How much frustration a ferromagnet on the stacked prismatic pentagonal lattice survives, J = (−1, −1, J₃, −0.5, −1)

Spins 1/2 sit on the infinite stacked prismatic pentagonal lattice (identical layers directly above each other). Its 3D cell has three sites (A, B1, B2), and B2(−1,0,0) is B2 shifted by (−1,0,0) cells. Each cell's eight bonds form five symmetry classes:
class 1, J₁ = −1: B1–B2, B1–B2(−1,0,0) (in a layer, making chains)
class 2, J₂ = −1: A–B1, A–B2(0,−1,0) (in a layer, making three-site paths)
class 3, J₃ > 0: A–A(1,0,0) (in a layer, making chains)
class 4, J₄ = −0.5: B1–B1(0,0,1), B2–B2(0,0,1) (between layers, making chains)
class 5, J₅ = −1: A–A(0,0,1) (between layers, making chains)
H = Σ J Sᵢ·Sⱼ counts each bond once, with ħ = 1. Bound J₃*, the largest J₃ at which the fully polarized state is a ground state.

Bounds are rounded outwards (lower ones down, upper ones up), and a tiny safety margin can shift even round values. Gaps come from the printed bounds.

Let p₁, p₂, p₃, p₄, p₅ average the singlet projector Π = 1/4 − S·S by class. A cell's energy exceeds the polarized state's by 2p₁ + 2p₂ − J₃p₃ + p₄ + p₅. Three spins obey aΠ₁₂ + bΠ₂₃ ≥ Π₁₃/(1/a + 1/b) for a, b > 0, like conductances in series. The path A–B2(0,−1,0)–B1(1,−1,0)–B2(1,−1,0)–A(1,0,0) spans a class-3 bond. Sharing each ferromagnetic coupling among that path's symmetry copies gives 1 to each of its two class-1 bonds and 1 to each of its two class-2 bonds. So J₃* ≥ 1/(2 × 1 + 2 × 1) = 1/4.

To test a magnon, tilt the spins by small angles proportional to u = 3, 1, 1 on A, B1, B2, changing sign with each step along the first axis. A bond's Π is then proportional to (Δu)², and by class Σ(Δu)² is 4, 2 × 2² = 8, 36, 0 and 0. So J₃* ≤ (4 + 8)/36 = 1/3 < 0.334.

This optimized state lies below the polarized one for J₃ over its entry, by interval arithmetic.
state | J₃* ≤
one magnon, with Bloch phases (151°, 75°, 0°) per cell | 0.321
A search for compact bound states of two, three or four magnons found none that beats one magnon.

Spread the coefficients of 2p₁ + 2p₂ − J₃p₃ + p₄ + p₅ over a cluster to make an operator W, perhaps with added terms whose weights cancel over equivalent places. If W ≥ 0, then summing its symmetry copies shows that no state lies below the polarized one, so J₃* ≥ J₃. Here are two of 19 clusters tried with tuned weights, each the best trade-off of bound and simplicity in its size range:
I, a class-4 bond with four of its eight neighbours and four further sites: B1, B1(0,0,1), B2, B2(−1,0,0), B2(0,0,1), B2(−1,0,1), A(0,1,0), A(−1,1,0), A(0,1,1), A(−1,1,1)
II, a pentagon with nine of its 17 neighbours: A, B1, B2, B1(1,0,0), A(1,0,0), A(0,1,0), A(0,0,1), A(0,0,−1), A(1,0,1), A(1,0,−1), B1(0,0,1), B1(0,0,−1), B1(1,0,1), B1(1,0,−1)
The table has the best J₃ at which a search by Newton's method certified each, to 0.001, with the number of free weights in brackets.
cluster | sites | equal weights | tuned weights | added pair terms | added four-site terms | gap relative to 0.321 | seconds
I | 10 | 0.249 | 0.249 (1) | none free | none free | 22% | 0.5
II | 14 | 0.174 | 0.249 (3) | 0.319 (9) | not run | 0.62% | 4

At J₃ = 0.24, number the sites of I from 1 to 10 and share out these weights evenly:
Π, class 1, total 2: 2 over 1–3, 1–4, 2–5, 2–6
Π, class 2, total 2: 2 over 3–7, 4–8, 5–9, 6–10
Π, class 3, total −0.24: −0.24 over 7–8, 9–10
Π, class 4, total 1: 0.3 over 1–2; 0.7 over 3–5, 4–6
Π, class 5, total 1: 1 over 7–9, 8–10
Interval Cholesky factorization proves W ≥ 0.0039 outside the polarized multiplet, where it vanishes, so J₃* ≥ 0.24. The table's 0.249 comes from a separate certificate at that J₃, with equal weights.

The best lower bound is the table's entry for II with added pair terms, whose certificate isn't printed. So 0.319 ≤ J₃* ≤ 0.321. The two sides are only 0.002 apart.